Two-sided bounds on the π ionization energies of 3,4-dimethylenethiophene

3,4-Dimethylenethiophene, C₆H₆S, is the planar ring S–CH–C(CH₂)–C(CH₂)–CH, numbered 1 to 5 in that order, with C6 on C3 and C7 on C4. The ring atoms lie on a circle in the yz plane, with z pointing from its centre to S1 and numbers increasing from +z towards +y, and outside bonds are radial (120° angles within substituents). Its bonds, and their symmetric copies, are S1–C2 = 1.67, C2–C3 = 1.45, C3–C4 = 1.51, C3–C6 = 1.36 and C–H = 1.09 Å. Ĥ is the Coulomb Hamiltonian of 8 π electrons (50 more are frozen) in 7 orbitals: π₁² π₂² π₃² π₄² of Hartree–Fock (RHF) in cc-pVDZ, and the 3 virtual π combinations closest to the STO-3G space. Its rounded integrals define a finite-basis problem, not the continuum one. Energies are in eV, with totals counted from E(RHF) = −628.102 Eh. The Fock levels are π₁ −14.57 (33% on S1), π₂ −10.84 (34% on S1), π₃ −10.28 (19% each on C2 and C5), π₄ −6.10 (26% each on C2 and C5), π₅ 2.84 (26% on S1), π₆ 7.56 (17% each on C3 and C4) and π₇ 11.17 (32% each on C3 and C4). Percentages are uncertified weights of orbitals on atoms and, below, of vectors in excitations i → a of the RHF determinant (only the largest are listed).

ψ is the lowest of 254 ¹A₁ states (in C₂v). Bound the vertical ionization energies I₁ ≤ I₂ ≤ …, counted within each symmetry, to ²A₂ and ²B₁ states of C₆H₆S⁺ in the same orbitals, with trial spaces of up to n + 1 holes and n particles (1h, 2h1p, …) and sharp floors under higher levels. Bounds are rounded outwards. Widths are taken from the printed bounds; other table entries, intermediate steps and diagnostics use unrounded values.

As exceptions, the intervals for I + ε and comparisons between bounds come from the printed numbers. In the tables, the Ritz value θ₁ is an upper bound, and so is rounded up.

A converged Temple bound fixes ψ's energy at −2.3853. Counted from there, Ritz values θ_j are upper bounds on I_j. Let W be the Gram matrix of their residuals, with W₁₁ = σ₁². Let β_m be level m + 1, rounded down after an untimed diagonalization and proved by a Cholesky factorization, so that I_(m+1) ≥ β_m. If θ_m < β_m, the eigenvalues of the m×m matrix θ_j δ_jk − W_jk/√((β_m − θ_j)(β_m − θ_k)) are lower bounds on I₁ to I_m (Lehmann; Temple for m = 1).

²A₂ has 392 states, beginning with 86% π₄ hole, 75% π₃ hole, 45% π₂ π₄ → π₅ and 30% π₂ π₄ → π₅, and β₁ = 9.72, β₂ = 13.63 and β₃ = 13.83. The bare π₄ hole has θ = 6.104 + 2.385, and 28% of its variance is from 2h1p terms; its largest part is 7.9% π₃ π₄² → π₅ π₆. At 3h2p, θ₁ = 6.384, θ₂ = 9.957, W₁₁ = 5.008, W₂₂ = 6.196 and |W₁₂| = 0.7490. Temple gives I₁ ≥ 6.384 − 5.008/(9.72 − 6.384) ≈ 4.88. For m = 2 the diagonal is 6.384 − 5.008/7.246 = 5.69 and 9.957 − 6.196/3.673 = 8.27, and the coupling 0.7490/√(7.246×3.673) = 0.145, so I₁ ≥ 5.68 and I₂ ≥ 8.27.
space | size | ms | θ₁ | σ₁ | I₁ ≥ (m = 1) | I₁ ≥ (m = 2) | I₁ ≥ (m = 3) | I₂ without β₁
1h | 2 | 1 | 8.49 | 6.27 | −23.41 | −30.51 | – | [0.95, 12.67]
2h1p | 26 | 1 | 7.68 | 5.44 | −6.81 | −1.30 | – | [2.77, 11.39]
3h2p | 122 | 3 | 6.39 | 2.24 | 4.88 | 5.68 | – | [8.27, 9.96]
4h3p | 270 | 5 | 6.29 | 1.47 | 5.65 | 5.98 | −55.01 | [9.19, 9.80]
5h4p | 366 | 8 | 6.231 | 0.371 | 6.190 | 6.211 | 6.202 | [9.691, 9.731]
6h5p | 390 | 12 | 6.2283 | 0.164 | 6.2205 | 6.2246 | 6.2246 | [9.7225, 9.7279]
At 3h2p, m = 2 is 2.1 times as tight as Temple. At 4h3p, m = 3 is 96 times looser than Temple.

²B₁ has 392 states, beginning with 52% π₄² → π₅, 34% π₄² → π₆, 39% π₂ hole and 51% π₃ π₄ → π₅, and β₁ = 10.88, β₂ = 11.38 and β₃ = 12.96. The bare π₂ hole has θ = 10.842 + 2.385, and 24% of its variance is from 2h1p terms; its largest part is 15% π₂ π₃ π₄ → π₅ π₆. At 3h2p, Temple gives I₁ ≥ 9.200 − 3.726²/(10.88 − 9.200) ≈ 0.93.
space | size | ms | θ₁ | σ₁ | I₁ ≥ (m = 1) | I₁ ≥ (m = 2) | I₁ ≥ (m = 3) | I₃ without β₂
1h | 2 | 0.8 | 13.23 | 6.35 | – | – | – | –
2h1p | 26 | 0.8 | 10.14 | 5.24 | −26.65 | – | – | ≤ 13.57
3h2p | 122 | 2 | 9.21 | 3.73 | 0.93 | – | 0.08 | [7.12, 11.80]
4h3p | 270 | 5 | 8.70 | 1.49 | 7.68 | 6.43 | 7.92 | [10.13, 11.50]
5h4p | 366 | 11 | 8.643 | 0.647 | 8.455 | 8.483 | 8.545 | [11.299, 11.394]
6h5p | 390 | 11 | 8.6347 | 0.174 | 8.6211 | 8.6235 | 8.6275 | [11.357, 11.391]
At 5h4p, m = 3 is 1.9 times as tight as Temple. At 4h3p, m = 2 is 2.2 times looser than Temple.

The best bounds, including those from β, compare with Koopmans' theorem (ε is the Fock level, as rounded) as follows, for the distinct tabulated levels enclosed to within 2 eV:
state | largest part | I | width/I | Koopmans' −ε | I + ε
1 ²A₂ | 86% π₄ hole | [6.2246, 6.2283] | 0.059% | 6.10 | [0.1246, 0.1283]
1 ²B₁ | 52% π₄² → π₅ | [8.6275, 8.6347] | 0.083% | – | –
2 ²A₂ | 75% π₃ hole | [9.7225, 9.7279] | 0.056% | 10.28 | [−0.5575, −0.5521]
3 ²B₁ | 39% π₂ hole | [11.38, 11.391] | 0.097% | – | –